Moment hierarchy for a compass-type model on the square lattice with third-neighbour bonds, K = (−1, −0.3)

Spins 1/2 with Pauli matrices σ = (X, Y, Z) sit on the infinite square lattice with third-neighbour bonds. Its 2D cell has one site (A), and A(1,0) is A shifted by (1,0) cells. Each cell's four bonds form two symmetry classes:
class 1, K₁ = −1: x-bonds A–A(1,0), A–A(0,1) (first neighbours, making a connected net)
class 2, K₂ = −0.3: y-bond A–A(2,0); z-bond A–A(0,2) (third neighbours, making separate nets)
H = Σ K σᵞᵢσᵞⱼ counts each bond once. Here γ is the bond's own axis. Bound the ground-state energy per site, e.

Bounds and proved ranges are rounded outwards (lower ends down, upper ends up). Gaps and percentages come from the printed numbers.

Let k₁, k₂ be the means of ⟨σᵞσᵞ⟩ over each class. Then e = −2k₁ − 0.6 k₂. A symmetry that permutes the bonds' axes permutes X, Y and Z with them, by a rotation that includes time reversal if the permutation is odd. Squares give a first bound. Products are symmetrized, so that anticommuting strings cancel, and a string outside H is bounded by ±1.
Call A site 0 and A(1,0), A(−1,0), A(0,1), A(0,−1), A(2,0), A(−2,0), A(0,2), A(0,−2) sites 1 to 8, with T₁ = X₀X₁+X₀X₂+X₀X₃+X₀X₄ and T₂ = Y₀Y₅+Y₀Y₆+Z₀Z₇+Z₀Z₈. For V = −4.1 + T₁ + 0.3 T₂,
  0 ≤ V² = 16.81 − 8.2 T₁ − 2.46 T₂ + T₁² + 0.6 T₁T₂ + 0.09 T₂².
On average T₁ = 4k₁, T₂ = 4k₂, T₁² ≤ 16, T₁T₂ = 0 and T₂² ≤ 8, so −32.8 k₁ − 9.84 k₂ ≥ −33.53.
Multiplying by 5/82 gives e ≥ −2.0446.

Any state bounds e from above. These repeat a unit along the given cell vectors, perhaps with commuting or disjoint gates on top, so that interval arithmetic can evaluate them on the infinite lattice.
optimized unit | repeated by | e ≤
one unentangled spin | (1,0) (0,1) | −2 + 10⁻⁶
one spin with 4 commuting gates exp(−iθSᶻSᶻ), one a bond, in local axes | (1,0) (0,1) | −2.0112
one 16-site cluster | (4,0) (1,4) | −2.0056
one 16-site cluster joined by four 4-site gates | (4,0) (1,4) | −2.0070

The matrix ⟨P†Q⟩ over any list of operators is positive semidefinite in every state. A ground state averaged over symmetries keeps its energy, so entries can be equated under translations and 8 point operations, and many vanish or coincide by spin symmetries and time reversal. Optimizing over the remaining entries, or moments, is a semidefinite program, whose dual certificate is verified in interval arithmetic. The list is centred on A, with 1 included, and reach is the sum of an operator's sites' distances from the centre, in bonds. For example, with A, A(1,0), A(2,0), A(0,2) as sites 0 to 3, the matrix's real part includes
P \ Q | X₀ | X₁ | iY₀Z₃ | iZ₀Y₂
X₀ | 1 | k₁ | −k₂ | k₂
X₁ | k₁ | 1 | 0 | 0
iY₀Z₃ | −k₂ | 0 | 1 | 0
iZ₀Y₂ | k₂ | 0 | 0 | 1

rung | operators added (how many) | moments | e ≥ | relative gap to −2.0112 | uncertified k₁, k₂ | seconds
1 | X, Y, Z to reach 1 (27); H's own bond strings to reach 1 (8) | 12 | −2.0446 | 1.7% | 0.98, 0.15 | <0.1
2 | X, Y, Z to reach 2 (99); H's own bond strings to reach 4 (86) | 153 | −2.0446 | 1.7% | 0.98, 0.15 | 0.1
3 | other Pauli strings on bonds to reach 2 (112) | 269 | −2.0135 | 0.11% | 0.99, 0.05 | 0.2
4 | products of spins two steps apart to reach 2 (414) | 1070 | −2.0117 | 0.025% | 0.99, 0.04 | 2
5 | three-spin products to reach 2 (756) | 1070 | −2.0114 | 0.0099% | 0.99, 0.04 | 3
6 | X, Y, Z to reach 3 (219); H's own bond strings to reach 6 (222); other Pauli strings on bonds to reach 3 (464); products of spins two steps apart to reach 3 (918) | 4440 | −2.0113 | 0.0050% | 0.99, 0.04 | 36
Three-spin products live on connected triples.

Starting from rung 5's −2.0114, each group of operators is either dropped or extended by one shell, and the extensions' gains were used to choose rung 6:
operators | e ≥ if dropped | next reach (how many) | moments | e ≥ if extended
X, Y, Z | −2.0114 | 3 (219) | 1908 | −2.0114
H's own bond strings | −2.0114 | 5 (178) | 1628 | −2.0114
other Pauli strings on bonds | −2.0114 | 3 (464) | 1993 | −2.0114
products of spins two steps apart | −2.0114 | 3 (918) | 1976 | −2.0114
three-spin products | −2.0117 | not run | – | –

Rung 6 raises the −2.0446 worked out above to −2.0113, with a separate certificate that isn't printed. So −2.0113 ≤ e ≤ −2.0112. Diagonalizing 16 sites with periods (3,2) (2,−4) gives an uncertified −2.0111, which the upper bound rules out for the infinite lattice. Minimizing and maximizing a mean under rung 5 and e ≤ −2.0112 bounds it too.
symmetry-averaged mean | rung 6, uncertified | best trial state | proved range
k₁ | 0.994 | 0.994 | 0.993 to 0.996
k₂ | 0.038 | 0.037 | 0.034 to 0.042

At other values of K₂, rung 5 and a state with commuting gates, its repeating unit and angles chosen afresh for each row, give these bounds, beside the rung's uncertified means:
K₂ | e ≥ | e ≤ | relative gap | k₁ | k₂
−0.9 | −2.1073 | −2.0993 | 0.38% | 0.94 | 0.13
−0.7 | −2.0633 | −2.0605 | 0.14% | 0.97 | 0.09
−0.5 | −2.0318 | −2.0310 | 0.039% | 0.98 | 0.06
−0.1 | −2.0013 | −2.0012 | 0.0050% | 1.00 | 0.01
0.1 | −2.0013 | −2.0012 | 0.0050% | 1.00 | −0.01
0.5 | −2.0318 | −2.0310 | 0.039% | 0.98 | −0.06